The order of the levels of a Green–Sellin–Zachor potential

In the continuum in three dimensions, H = −½∇² + V(r) in atomic units, with V(r) = −(1 + 12/(1 + 1.5(e^(2r) − 1)))/r. A level's label starts with its number of radial nodes plus ℓ + 1. In what order do the lowest levels come, and how short a proof does each step have?

Bounds are rounded outwards (lower ones down, upper ones up), and each staircase's heights away from the curve that it bounds, sometimes with an extra margin. Gaps between levels come from the printed numbers.

At a fixed energy ε, w = √r times the radial function obeys w″ = Qw in the variable ln r, with Q = (ℓ + ½)² + 2r²(V − ε). By Sturm's theorem its zeros count the sector's levels below ε, and raising Q can only remove zeros. So a staircase above Q can prove that one level is below ε, and a staircase below Q that the next is above. The table lists consecutive levels from a validated integration, with the running number of states, not counting spin. It then gives the gap to the next level, between the middles of their intervals and relative to the lower one's binding energy, a separating ε, and the fewest steps found for the two staircases, with at most 60 each and round radii.

level | E between | states | gap | ε | steps
1s | −55.16 and −55.15 | 1 | 94% | −19 | 5 + 4
2s | −3.418 and −3.417 | 2 | 40% | −2.5 | 30 + 21
2p | −2.041 and −2.040 | 5 | 89% | −0.8 | 8 + 7
3s | −0.2300 and −0.2299 | 6 | 47% | −0.15 | 12 + 9
3p | −0.1225 and −0.1224 | 9 | 34% | −0.1 | 12 + 18
4s | −0.08036 and −0.08035 | 10 | 31% | −0.063 | 17 + 5
3d | −0.05584 and −0.05583 | 15 | 2.4% | – | none found
4p | −0.05452 and −0.05451 | 18 | 25% | −0.048 | 22 + 27
5s | −0.04084 and −0.04083 | 19 | – | – | –

Three of these pairs of staircases are written out below. On a step of height ±k², let a be k times its length in ln r. Then y = w′/w becomes k(y + k tanh a)/(k + y tanh a) for +k², and k(y − k tan a)/(k + y tan a) for −k². A finite first step starts w at y = k, and the last step adds a zero if it's entered with y < −k. A wall is an infinitely high step, which starts w at zero or ends the count. Each row gives the radius where a step ends, its height (proved in interval arithmetic), a, the new y and the zeros so far. The proof itself uses unrounded a and y.

For 3s < −0.15, Q = 0.25 − 2r + 0.3r² − 48r/(3e^(2r) − 1), and a staircase above Q must give at least three zeros:
r | height | a | y | zeros
0.012 | 0.26 | – | 0.5099 | 0
0.0265 | −0.05 | 0.1771 | 0.3337 | 0
0.042 | −0.39 | 0.2876 | 0.1286 | 0
0.063 | −0.72 | 0.3440 | −0.1664 | 0
0.093 | −1.13 | 0.4140 | −0.6803 | 0
0.34 | −1.64 | 1.660 | 1.965 | 1
0.99 | −3.71 | 2.059 | −6.064 | 1
3.6 | −3.1 | 2.273 | −0.7855 | 2
4.9 | −2.35 | 0.4726 | −2.126 | 2
6.7 | 0.32 | 0.1770 | −5.934 | 2
11.5 | 16.93 | 2.223 | 4.684 | 3
∞ | wall | – | – | 3

For 3p > −0.15, Q = 2.25 − 2r + 0.3r² − 48r/(3e^(2r) − 1), and a staircase below Q must give at most one zero:
r | height | a | y | zeros
0.074 | 0.67 | – | 0.8185 | 0
0.125 | −0.1 | 0.1658 | 0.5342 | 0
0.185 | −0.77 | 0.3440 | 0.1805 | 0
0.28 | −1.45 | 0.4990 | −0.4399 | 0
1.25 | −2.06 | 2.147 | 1.201 | 1
1.85 | −1.47 | 0.4753 | 0.3823 | 1
5.8 | −1.17 | 1.236 | −1.353 | 1
8.2 | 0.74 | 0.2979 | −2.025 | 1
∞ | 6.02 | – | k ≈ 2.454 | 1

For 3p < −0.1, Q = 2.25 − 2r + 0.2r² − 48r/(3e^(2r) − 1), and a staircase above Q must give at least two zeros:
r | height | a | y | zeros
0.097 | 2.26 | – | 1.503 | 0
0.175 | 0.3 | 0.3232 | 0.9015 | 0
0.26 | −0.67 | 0.3241 | 0.4573 | 0
0.37 | −1.34 | 0.4084 | −0.03723 | 0
0.97 | −1.82 | 1.300 | −5.443 | 0
2.85 | −1.48 | 1.311 | 0.6326 | 1
3.6 | −1.97 | 0.3279 | 0.1345 | 1
6.3 | −2.4 | 0.8670 | −1.534 | 1
8 | −0.94 | 0.2316 | −2.811 | 1
10.5 | 3.31 | 0.4947 | −6.762 | 1
16.5 | 23.71 | 2.201 | 5.663 | 2
∞ | wall | – | – | 2

For 4s > −0.1, Q = 0.25 − 2r + 0.2r² − 48r/(3e^(2r) − 1), and a staircase below Q must give at most three zeros:
r | height | a | y | zeros
0.0046 | 0.13 | – | 0.3606 | 0
0.0115 | −0.04 | 0.1833 | 0.2425 | 0
0.019 | −0.22 | 0.2355 | 0.1156 | 0
0.026 | −0.38 | 0.1934 | −0.004931 | 0
0.036 | −0.6 | 0.2521 | −0.2048 | 0
0.049 | −0.87 | 0.2876 | −0.5140 | 0
0.068 | −1.23 | 0.3634 | −1.136 | 0
0.1 | −1.75 | 0.5102 | −3.612 | 0
0.25 | −3.28 | 1.659 | 0.7151 | 1
0.33 | −3.69 | 0.5333 | −0.3435 | 1
1.1 | −4.1 | 2.438 | 1.202 | 2
2.4 | −3.74 | 1.509 | −2.720 | 2
7.5 | −4.76 | 2.486 | −0.5317 | 3
8.9 | −3.51 | 0.3206 | −1.274 | 3
10.5 | −1.71 | 0.2162 | −1.986 | 3
12.5 | 1.29 | 0.1980 | −2.680 | 3
17 | 6.49 | 0.7833 | −3.254 | 3
∞ | 24.04 | – | k ≈ 4.903 | 3

For 4s < −0.063, Q = 0.25 − 2r + 0.126r² − 48r/(3e^(2r) − 1), and a staircase above Q must give at least four zeros:
r | height | a | y | zeros
0.0087 | 0.26 | – | 0.5099 | 0
0.017 | 0.03 | 0.1160 | 0.3954 | 0
0.027 | −0.17 | 0.1907 | 0.2665 | 0
0.038 | −0.4 | 0.2161 | 0.1168 | 0
0.053 | −0.64 | 0.2662 | −0.09743 | 0
0.07 | −0.94 | 0.2697 | −0.3759 | 0
0.093 | −1.26 | 0.3189 | −0.8393 | 0
0.24 | −1.64 | 1.214 | 5.635 | 1
0.33 | −3.21 | 0.5706 | 1.486 | 1
2.75 | −3.68 | 4.067 | −0.5241 | 2
6 | −4.47 | 1.649 | 6.345 | 3
9.9 | −7.2 | 1.344 | −0.4689 | 3
12 | −5.6 | 0.4552 | −1.802 | 3
14.5 | −2.25 | 0.2839 | −3.449 | 3
18 | 5.08 | 0.4873 | −7.882 | 3
26.5 | 35.74 | 2.312 | 6.898 | 4
∞ | wall | – | – | 4

For 3d > −0.063, Q = 6.25 − 2r + 0.126r² − 48r/(3e^(2r) − 1), and a staircase below Q must give no zeros:
r | height | a | y | zeros
3.2 | 1.05 | – | 1.025 | 0
4.9 | −0.53 | 0.3102 | 0.5453 | 0
13.5 | −1.69 | 1.317 | −1.708 | 0
19.5 | 2.21 | 0.5467 | −2.263 | 0
∞ | 15.16 | – | k ≈ 3.894 | 0